Local-energy lower bounds in the S sector of (Ξ⁻, μ⁻, π⁺)

Particle 1 is a xi hyperon of mass 12.51, 2 is a muon of mass 1, and 3 is a pion of mass 1.321, idealized as nonrelativistic point charges in continuous space. With ħ, e and the muon's mass set to 1,
H = p₁²/25.02 + p₂²/2 + p₃²/2.642 − 1/r₁ − 1/r₂ + 1/r₁₂,
where r₁ and r₂ are measured from particle 3 and p₃ = −p₁ − p₂.
The S sector has L = 0 and even parity. Its continuum starts at E∞ = −0.59741558…, the 1s energy of (Ξ⁻, π⁺), whose reduced mass is about 1.195. Bound the bottom E₁ of its spectrum from below without knowing any higher level, with gaps relative to |E∞|.

Bounds are rounded outwards (lower ones down, upper ones up). Gaps come from the printed numbers, as does the final percentage, which is rounded up.

Barta's inequality. Take φ = exp(−S), which needn't be normalizable. Writing ψ = φf gives ⟨H⟩ = ∫ |φ|² Σᵢ|∇ᵢf|²/(2mᵢ) + ⟨Hφ/φ⟩, so E₁ is at least the infimum of the local energy Hφ/φ = V + Σᵢ(ΔᵢS − |∇ᵢS|²)/(2mᵢ). The poles of the potential V cancel if S's slope in each distance is exactly that pair's reduced mass times its attraction, here 1.1948312 × 1, (1321/2321) × 1 and −(1251/1351) × 1. That gives S₀ ≈ 1.19483r₁ + 0.569151r₂ − 0.925981r₁₂ and, with θᵢ the angle at particle i,
Hφ/φ ≈ −1.345 + 0.088 cos θ₁ + 0.527 cos θ₂ − 0.515 cos θ₃.
This is least on a straight line, since a stationary triangle would need all three cosines' coefficients to share a strict sign. With particle 1, 2 or 3 in the middle it is −1.421, −2.299 or −0.215, so E₁ ≥ −2.3. Dropping the repulsion and p₃² gives −6.755, which is worse. From above, 126 Hylleraas terms reach only −0.59734879, so the bound is E₁ ≤ E∞ ≤ −0.59741558.

Cubic corrections. Take S = S₀ + P/(ℓ² + r₁² + r₂²) with ℓ = 2, where the cubic P leaves those slopes unchanged wherever two particles meet. Hφ/φ is concave in P, so the best P solves a convex problem. Its terms were dropped one at a time, always the one least missed on a sample of triangles. The table admits them in the reverse order, and gives the best bound so far:
term added | E₁ ≥ | gap/|E∞|
r₁₂² | −2.3 | 2.8
r₁(r₂² − r₁₂²) | −1.75 | 1.9
r₂³ | −1.68 | 1.8
r₂(r₁² − r₁₂²) | −1.584 | 1.7
[r₁r₂(r₁ + r₂ − r₁₂) + r₁₂(r₁² + r₂²)/2] | −1.556 | 1.6
r₁₂³ | −1.502 | 1.5
r₁³ | −1.166 | 0.95
r₁₂(r₁² − r₂²) | −1.131 | 0.89
r₁² | −1.075 | 0.80
r₂² | −1.067 | 0.79
With all the terms, ℓ = 0.8 gives −1.209, ℓ = 4 gives −1.102 and ℓ = 10 gives −1.584.

Certificates. Clearing denominators turns Hφ/φ − E into a polynomial of degree 11, and its Bernstein coefficients are checked to be nonnegative on boxes of size and shape that cover all triangles, however large. With P's coefficients rounded, which can cost a little,
P = 0.8r₁₂² − 0.42r₁(r₂² − r₁₂²) proves E₁ ≥ −1.75;
P = 1.5r₁₂² − 0.93r₁³ − 0.87r₂³ − 0.9r₁₂³ − 1.3r₁(r₂² − r₁₂²) − 1.3r₂(r₁² − r₁₂²) + 1.5[r₁r₂(r₁ + r₂ − r₁₂) + r₁₂(r₁² + r₂²)/2] proves E₁ ≥ −1.192;
P = 1.31r₁² + 1.44r₁₂² − 0.761r₁³ − 0.857r₂³ − 0.752r₁₂³ − 1.25r₁(r₂² − r₁₂²) − 1.02r₂(r₁² − r₁₂²) − 0.402r₁₂(r₁² − r₂²) + 1.34[r₁r₂(r₁ + r₂ − r₁₂) + r₁₂(r₁² + r₂²)/2] proves E₁ ≥ −1.086. On a few triangles, the local energy of S₀ compares as follows with that for the last P, whose three parts use the unrounded slopes:
r₁, r₂, r₁₂ | Hφ/φ for S₀ | S's three slopes | V | terms linear in S | quadratic term | Hφ/φ
0.7, 1.4, 1.4 | −0.99 | 1.32, 0.265, 0.156 | −1.43 | 1.77 | −0.91 | −0.57
0.7, 1.4, 2.1 | −0.21 | 1.47, 0.546, 0.111 | −1.667 | 2.322 | −0.635 | 0.020
0.7, 3.5, 2.8 | −1.42 | 1.15, −0.263, 0.582 | −1.36 | 1.35 | −0.36 | −0.37
0.7, 3.5, 4.2 | −0.21 | 1.36, 0.0725, 0.246 | −1.476 | 1.629 | −0.778 | −0.625
1.4, 0.7, 0.7 | −2.30 | 1.10, 0.463, −0.291 | −0.71 | 1.29 | −1.24 | −0.66
1.4, 7, 7 | −0.87 | 1.16, −0.232, 0.420 | −0.71 | 0.59 | −0.60 | −0.72
3.5, 1.4, 2.8 | −1.76 | 0.373, 0.532, 0.265 | −0.64 | 0.74 | −0.41 | −0.31
4.2, 5.6, 7 | −0.87 | 0.672, −0.00598, 0.393 | −0.2738 | −0.0300 | −0.2835 | −0.5873

What holds the cubic bound down at ℓ = 2. The dual optimum (uncertified) is a distribution over the triangles where Hφ/φ is least. Each row merges nearby triangles and shows the heaviest:
weight | r₁, r₂, r₁₂
46% | 1.54, 2.45, 3.35
20% | infinitely large, as 1.00 : 1.00 : ≈ 0 (flat)
14% | 0.704, 0.704, ≈ 0 (flat)
13% | ≈ 0, 2.15, 2.15 (flat)
5% | infinitely large, as 1.00 : ≈ 0 : 1.00 (flat)
2% | 1.60, ≈ 0, 1.60 (flat)
< 1% | all others

Higher degrees. Take S = S₀ + P/(ℓ² + r₁² + r₂²)ⁿ, with P of degree 2n + 1 and ℓ from a coarse scan:
n | coefficients | ℓ | E₁ ≥ | gap/|E∞| | seconds
1 | 10 | 2 | −1.067 | 0.79 | 0.5
2 | 40 | 2 | −0.6136 | 0.027 | 7
3 | 98 | 3 | −0.59743774 | 3.7e-5 | 100
At n = 3 the proof falls short of the optimum on sampled triangles by over 15% of the gap, so these functions may allow a better bound.
So −0.59743774 ≤ E₁ ≤ −0.59741558. That doesn't decide whether the μ⁻ binds, but any binding is under 0.0038% of |E∞|.